The 6dδ level of BH⁵⁺ at R = 6 bohr

An electron in ℝ³ has H = −½Δ − 5/r_A − 1/r_B in atomic units, with A and B fixed 6 apart. In ξ = (r_A+r_B)/6 and η = (r_B−r_A)/6, 6dδ has axial angular momentum m = 2, 3 nodes in ξ and no node in η. We enclose the 6dδ eigenvalue E.

Bounds are rounded outwards (lower ones down, upper ones up). Gaps and percentages come from the printed numbers, unless stated otherwise.

At R = 0 the level is the 6d state of charge 6, at −1/2. At large R, 6dδ becomes A's n = 6 parabolic state with n₁ = 3, n₂ = 0, at −25/72.

With E = −(1/18)p², 2r_Ar_B(H−E) splits into
X = −∂(ξ²−1)∂ + 4/(ξ²−1) + p²(ξ²−1) − 36ξ on ξ > 1 and Y = −∂(1−η²)∂ + 4/(1−η²) + p²(1−η²) − 24η on |η| < 1.
Let α be X's fourth eigenvalue, and β Y's lowest. Both grow with p, and they cancel at the p of 6dδ. So any p and λ with α ≥ λ ≥ −β prove E ≥ −(1/18)p², and the reverse inequalities prove the reverse.

For a lower bound take p = 2.79 and λ = −1.5, and put ν = 36/2p = 200/31 and x = 5.58(ξ−1). Expand in Laguerre functions, f = x e^(−x/2) Σ cₖLₖ⁽²⁾(x), whose squared norms go as the binomials C(k+2,2). X is the diagonal 11.16(k+3/2) − ν(ν−1) − 36, plus D†D with D = x d/dx + x/2 − 169/31, minus 11.16/(x+11.16). D†D is a sum of squares that link neighbouring k. The last term is −1 plus more squares, since f²x/(x+11.16) is the minimum of (f−d)² + xd²/11.16 over a second series d with coefficients dₖ. Dropping the squares that reach k ≥ 5 can only lower X + 1.5. It leaves a diagonal tail ≥ 1.86 and this form, exact in the proof and rounded here:
−53.93c₀² − 128.3c₁² − 189.7c₂² − 204.5c₃² − 139.4c₄² + (4.452c₀ + 3c₁)² + 3(3.452c₁ + 4c₂)² + 6(2.452c₂ + 5c₃)² + 10(1.452c₃ + 6c₄)² + (c₀ − d₀)² + 3(c₁ − d₁)² + 6(c₂ − d₂)² + 10(c₃ − d₃)² + 15(c₄ − d₄)² + 0.2688(d₀ − d₁)² + 1.075(d₁ − d₂)² + 2.688(d₂ − d₃)² + 5.376(d₃ − d₄)².
Gaussian elimination, here and below on the exact form, gives the pivots 1.27 (d₀), −33.9 (c₀), 4.29 (d₁), −77.5 (c₁), 9.50 (d₂), −81.8 (c₂), 17.3 (d₃), 34.9 (c₃), 18.3 (d₄), 16.2 (c₄). Each negative one counts an eigenvalue under λ, and with 3 negative pivots, α ≥ −1.5.

On series Σ (2l+1)uₗPₗ⁽²⁾(η) of associated Legendre functions, Y − 1.5 has the form Σ C(l+2,4)[(2l+1)(l²+l−25.5)uₗ² + 24(l+3)(uₗ−uₗ₊₁)² + 7.7841(l+3)(l+4)(uₗ−uₗ₊₂)²/(2l+3)]. Dropping the squares that reach l ≥ 8 leaves a tail ≥ 46.5 and this symmetric 6×6 band matrix:
l | diagonal | to l+1 | to l+2 | pivot
2 | 55.86 | −120 | −33.36 | 55.9
3 | 549.1 | −720 | −181.6 | 291
4 | 3125 | −2520 | −594.4 | 954
5 | 12663 | −6720 | −1509 | 3032
6 | 37449 | −15120 | – | 12703
7 | 74274 | – | – | 43901
With no negative pivot, β ≥ 1.5 and E ≥ −(1/18)(2.79)² ≥ −0.4325.

For an upper bound keep every square, but set the coefficients with k ≥ 5 or l ≥ 8 to zero, which can only raise α and β. At p = 2.77, λ = −1.8 and ν = 1800/277, X + 1.8 gives
−54.31c₀² − 129.7c₁² − 192.9c₂² − 210.7c₃² − 149.8c₄² + (4.498c₀ + 3c₁)² + 3(3.498c₁ + 4c₂)² + 6(2.498c₂ + 5c₃)² + 10(1.498c₃ + 6c₄)² + 15(0.4982c₄)² + (c₀ − d₀)² + 3(c₁ − d₁)² + 6(c₂ − d₂)² + 10(c₃ − d₃)² + 15(c₄ − d₄)² + 0.2708(d₀ − d₁)² + 1.083(d₁ − d₂)² + 2.708(d₂ − d₃)² + 5.415(d₃ − d₄)² + 9.477d₄²,
with pivots 1.27 (d₀), −33.9 (c₀), 4.30 (d₁), −77.8 (c₁), 9.53 (d₂), −83.1 (c₂), 17.4 (d₃), 31.5 (c₃), 27.8 (d₄), −28.1 (c₄), so α < −1.8. Y − 1.8 gives Σ C(l+2,4)[(2l+1)(l²+l−25.8)uₗ² + 24(l+3)(uₗ−uₗ₊₁)² + 7.6729(l+3)(l+4)(uₗ−uₗ₊₂)²/(2l+3)], which is about −233 at (u₂, u₃, u₄, u₅, u₆, u₇) = (27, 12, 4, 1, 0, 0). So β < 1.8 and E < −0.4262.

Keeping N Laguerre and L Legendre terms, and tuning p, gives these bounds on E. The spreads are the distances between the two bounds on α, and on β, at the true p.
N | L | α spread | β spread | lower | upper | gap/(−E) | time
0 | 0 | – | – | −0.869 | none | – | 7 ms
5 | 2 | 0.03 | 18 | −0.579 | −0.399 | 42% | 9 ms
5 | 4 | 0.03 | 3 | −0.456 | −0.428 | 6.5% | 10 ms
5 | 6 | 0.03 | 0.04 | −0.43065 | −0.43008 | 0.13% | 9 ms
6 | 8 | 0.0002 | 0.0001 | −0.4303131 | −0.4303101 | 0.00070% | 10 ms
8 | 10 | 3×10⁻⁷ | 2×10⁻⁷ | −0.4303113854 | −0.4303113814 | 9.3×10⁻⁷% | 9 ms
The first row, with no squares, solves 18p + 18/p − 324/p² = 55. With long cuts but one whole group of squares omitted, the bound is −0.589 without D†D (37% too low), −0.544 without 24(1−η) (26% too low), −0.473 without p²(1−η²) (9.9% too low) and −0.4330 without the differences of the dₖ (0.62% too low).

Uncertified, the eigenfunctions of X and Y for 6dδ have ⟨ξ⟩ = 2.380, ⟨ξ²⟩ = 7.273, ⟨η⟩ = 0.630 and ⟨η²⟩ = 0.439. So ⟨1/r_A⟩ = (1/3)(2.380 + 0.630)/(7.273 − 0.439) = 0.147, ⟨1/r_B⟩ = (1/3)(2.380 − 0.630)/(7.273 − 0.439) = 0.0854. Their unrounded values give ⟨−½Δ⟩ = 0.389 and, by the virial theorem, dE/dR = 0.0069.

Changing B's charge at R = 6, cuts that reach a gap of 0.01% before rounding give:
Z_B | p | N | L | E
0 | 2.5 | 5 | 7 | [−0.34725, −0.34722]
0.25 | 2.6 | 5 | 8 | [−0.36758, −0.36755]
0.5 | 2.6 | 6 | 7 | [−0.38822, −0.38819]
0.75 | 2.7 | 6 | 7 | [−0.40914, −0.40911]
1 | 2.8 | 6 | 7 | [−0.43034, −0.43030]
1.25 | 2.9 | 6 | 7 | [−0.45182, −0.45179]
1.5 | 2.9 | 6 | 7 | [−0.47359, −0.47356]